Barta's bound for the Heisenberg model on a 19-site fragment of the honeycomb lattice

For 19 spins 1/2, H = Σ Sᵢ·Sⱼ over 21 bonds: 1–3, 2–4, 3–5, 4–5, 4–6, 5–7, 6–9, 7–8, 7–10, 8–11, 9–10, 9–12, 10–13, 11–14, 12–15, 13–14, 13–16, 15–16, 15–17, 16–18, 18–19. Bound the lowest energy E with total Sᶻ = 3/2, and the step from E to the lowest energy with Sᶻ = 5/2.

Bounds are rounded outwards (lower ones down, upper ones up) unless marked “about”. Errors and the step's range come from the printed bounds.

Rotating the sublattice {3,4,7,9,11,13,15,18} by π about z (Marshall) makes every exchange element −1/2, so E ≥ min Hψ/ψ for any ψ > 0 on the 75,582 configurations with 8 spins down. By Lieb–Mattis the ground state has spin (11 − 8)/2 = 3/2, so E is its energy. If a counts antiparallel bonds, ψ = 1 has Hψ/ψ = 5.25 − a. As a is at most 21 and averages 21×2×8×11/(19×18) = 616/57, −15.75 ≤ E ≤ −5.557.

Take ψ = tᵃ with t = 1.35. Exchanging an antiparallel bond's spins adds −½t^(the change in a) to the diagonal energy. The worst configuration at each a:
a | configurations | down spins of the worst | Hψ/ψ
21 | 1 | {3,4,7,9,11,13,15,18} | −5.25 − ½(2t⁻¹ + 4t⁻² + 8t⁻³ + 7t⁻⁴) ≥ −9.768
20 | 2 | {1,4,7,9,11,13,15,18} | −4.75 − ½(t + t⁻¹ + 6t⁻² + 7t⁻³ + 5t⁻⁴) ≥ −9.617
19 | 5 | {2,3,7,9,11,13,15,18} | −4.25 − ½(t² + 4t⁻¹ + 4t⁻² + 5t⁻³ + 5t⁻⁴) ≥ −9.509
18 | 51 | {3,4,8,9,10,14,15,18} | −3.75 − ½(2 + 8t⁻¹ + 6t⁻² + 2t⁻³) ≥ −9.766
17 | 242 | {3,4,7,9,10,11,15,18} | −3.25 − ½(t⁴ + 1 + 6t⁻¹ + 5t⁻² + 3t⁻³ + t⁻⁴) ≥ −9.765
16 | 802 | {1,4,7,9,10,11,15,18} | −2.75 − ½(t⁴ + t + 2 + 5t⁻¹ + 5t⁻² + 2t⁻³) ≥ −9.716
15 | 2232 | {2,3,7,9,10,11,15,18} | −2.25 − ½(t⁴ + t² + t + 2 + 6t⁻¹ + 3t⁻² + t⁻³) ≥ −9.746
14 | 4950 | {1,2,7,9,10,11,15,18} | −1.75 − ½(t⁴ + 2t² + 2t + 1 + 4t⁻¹ + 3t⁻² + t⁻³) ≥ −9.592
13 | 8512 | {3,4,5,9,11,15,16,18} | −1.25 − ½(2t⁴ + 2t + 5 + 2t⁻¹ + 2t⁻³) ≥ −9.569
12 | 11,707 | {1,2,7,9,10,11,17,18} | −0.75 − ½(t⁴ + 3t² + 4t + 1 + 2t⁻¹ + t⁻²) ≥ −9.360
11 | 13,400 | {3,4,5,6,11,13,15,16} | −0.25 − ½(t⁴ + 2t³ + 2t² + 2t + 2 + t⁻¹ + t⁻²) ≥ −9.189
10 | 12,534 | {1,2,7,8,9,10,17,18} | 0.25 − ½(2t⁴ + 3t² + 4t + t⁻¹) ≥ −8.876
9 | 9957 | {1,2,7,8,10,13,15,16} | 0.75 − ½(2t⁴ + 2t³ + 2t² + 2t + 1) ≥ −8.705
8 | 6352 | {1,2,7,8,10,13,16,18} | 1.25 − ½(3t⁴ + t³ + 2t² + 2t) ≥ −8.135
7 | 3209 | {3,5,7,10,13,15,16,17} | 1.75 − ½(2t⁴ + 4t³ + t) ≥ −7.168
6 | 1209 | {3,5,7,9,10,12,15,17} | 2.25 − ½(3t⁴ + 2t³ + t) ≥ −5.868
5 | 330 | {2,4,6,9,10,11,13,14} | 2.75 − ½(3t⁴ + t³ + t²) ≥ −4.374
4 | 79 | {6…11,13,14} | 3.25 − ½(2t⁴ + 2t³) ≥ −2.532
3 | 8 | {1…6,9,12} | 3.75 − ½(2t⁴ + t³) ≥ −0.802
So E ≥ −9.768. Raising t worsens the row a = 15, and lowering it a = 21. Numerically, those values of a hold 14% and 9.2% of the true state's weight.

For comparison, H is the sum of the stars of 2 and 3 bonds around {3,4,7,9,11,13,15,18}, with the minima −(2 + 2)/4 and −(3 + 2)/4, so E ≥ −3×1 − 5×1.25 = −9.25.

The eigenvector certifies −8.54632 ≤ E ≤ −8.54631. Barta's and Rayleigh's bounds, each optimized, with parameters counted after symmetry and errors relative to that upper end:
  tᵃ (1 parameter, 0.1 s): −9.763 (14%) and −7.830 (8.4%)
  a factor per bond and site (21 parameters, 0.4 s): −9.113 (6.6%) and −8.182 (4.3%)
  + pairs at distance 2 (38 parameters, 1 s): −9.009 (5.4%) and −8.385 (1.9%)
  + all pairs (90 parameters, 7 s): −8.849 (3.5%) and −8.472 (0.87%)
Rayleigh's best t is about 1.624, and at its unrounded value Barta's bound is about −15.6.

With 7 spins down, such functions give [−8.103, −7.702]. So by them alone the step lies between −8.103 + 8.472 = 0.369 and −7.702 + 8.849 = 1.147. That sector's eigenvector certifies [−7.74563, −7.74562], and the two eigenvectors narrow the difference to [0.80068, 0.8007].